First stop band for sound in a laminate of six layers

Longitudinal waves cross an infinite laminate of period 1, obeying −(p u′)′ = λ w u with λ = (2πν)². Its layers have thicknesses d = 0.05, 0.4, 0.1, 0.3, 0.05 and 0.1, moduli p = 1, 10, 20, 4, 1 and 1, and densities w = 2, 3, 5, 5, 2 and 1.5. Bound the frequencies ν₁ and ν₂ at the edges of the first gap.

Bounds are rounded outwards (lower ones down, upper ones up). Percentages come from the printed numbers, and those after “at least” are rounded down.

The edges are the two lowest antiperiodic eigenvalues λⱼ = 1/xⱼ, and by Hadamard's theorem the period's transfer matrix has (2 + tr T)/4 = Π(1 − λxⱼ). A layer with r = d/p, m = wd and φ² = λrm multiplies (u, pu′) by [[cos φ, r sin φ/φ], [−λm sin φ/φ, cos φ]]. The running product T is a power series with exact rational coefficients, shown here cut short and rounded:

through layer | r | m | T₁₁ | T₁₂ | T₂₁ | T₂₂
1 | 0.05 | 0.1 | 1 − 0.0025λ + 1.0417×10⁻⁶λ² | 0.05 − 4.1667×10⁻⁵λ | −0.1λ + 8.3333×10⁻⁵λ² | 1 − 0.0025λ + 1.0417×10⁻⁶λ²
2 | 0.04 | 1.2 | 1 − 0.0305λ + 0.00019238λ² | 0.09 − 0.0016617λ | −1.3λ + 0.015083λ² | 1 − 0.0865λ + 0.00068704λ²
3 | 0.005 | 0.5 | 1 − 0.03825λ + 0.00030889λ² | 0.095 − 0.0022088λ | −1.8λ + 0.032167λ² | 1 − 0.13275λ + 0.0016450λ²
4 | 0.075 | 1.5 | 1 − 0.2295λ + 0.0079315λ² | 0.17 − 0.018915λ | −3.3λ + 0.21892λ² | 1 − 0.3315λ + 0.015625λ²
5 | 0.05 | 0.1 | 1 − 0.397λ + 0.019590λ² | 0.22 − 0.035957λ | −3.4λ + 0.2502λ² | 1 − 0.351λ + 0.01836λ²
6 | 0.1 | 0.15 | 1 − 0.7445λ + 0.048447λ² | 0.32 − 0.072957λ | −3.55λ + 0.335625λ² | 1 − 0.3915λ + 0.026478λ²

The full, unrounded product has
(2 + tr T)/4 ≈ 1 − 0.284 λ + 0.0187311 λ² − 0.000476320 λ³ + 6.44975×10⁻⁶ λ⁴ − 5.42664×10⁻⁸ λ⁵ + …

The xⱼ are the Green's operator's eigenvalues, all positive, and Newton's identities give its traces sₙ = Σ xⱼⁿ:
s₁ = Σr Σm/4 = 0.32×3.55/4 = 0.284
s₂ ≈ 0.284 s₁ − 0.0187311 × 2 ≈ 0.0431938
s₃ ≈ 0.284 s₂ − 0.0187311 s₁ + 0.000476320 × 3 ≈ 0.00837637
s₄ ≈ 0.284 s₃ − 0.0187311 s₂ + 0.000476320 s₁ − 6.44975×10⁻⁶ × 4 ≈ 0.00167930
s₅ ≈ 0.284 s₄ − 0.0187311 s₃ + 0.000476320 s₂ − 6.44975×10⁻⁶ s₁ + 5.42664×10⁻⁸ × 5 ≈ 0.000339036

Since x₁ ≤ s₁, ν₁ ≥ 0.298 (Lyapunov, Krein). The ratio sₙ/sₙ₋₁ bounds x₁ from below, being a weighted mean of the xⱼ. Likewise the roots of (s₃ − xs₂)(s₅ − xs₄) = (s₄ − xs₃)² are Ritz values, and bound x₁ and x₂ from below. From these s₂ to s₅, x² − 0.24362x + 0.0083661 ≈ 0, so x₁ ≥ 0.20225 and x₂ ≥ 0.0413. Each leaves less of s₅ for the other: x₁⁵ + x₂⁵ ≤ s₅, with x₂ ≤ x₁, gives x₁ ≤ 0.20232 and x₂ ≤ 0.0575. The exact traces confirm all four. Without rounding, in terms of ν = 1/(2π√x), and ending at other traces, against a true gap of about 0.39029 (uncertified, from the roots of 2 + tr T):

last trace | ν₁ | ν₂ | share of the gap proved
1 | ≥ 0.298 | ≥ 0.422 | none
2 | [0.349, 0.409] | ≥ 0.422 | 3.33%
3 | [0.3531, 0.3615] | ≥ 0.496 | 34.5%
4 | [0.35374, 0.35468] | [0.573, 1.051] | 55.9%
5 | [0.353843, 0.353890] | [0.671, 0.783] | 81.2%
6 | [0.3538513, 0.3538533] | [0.723, 0.751] | 94.6%
7 | [0.3538517, 0.3538518] | [0.7398, 0.7454] | 98.9%
8 | [0.3538517, 0.3538518] | [0.7432, 0.7444] | 99.8%
9 | [0.3538517, 0.3538518] | [0.74397, 0.74419] | 99.96%

Nine traces take 34 ms and forbid 0.3538518 < ν < 0.74397, a band 71% as wide as its central frequency. By their upper bounds, the two edges supply at least 71% and 16% of s₁, and 98% and 1.1% of s₃. The travel time is Σ√(rm) ≈ 0.0707 + 0.219 + 0.0500 + 0.335 + 0.0707 + 0.122, so Bragg's condition gives ν ≈ 0.576, inside the gap.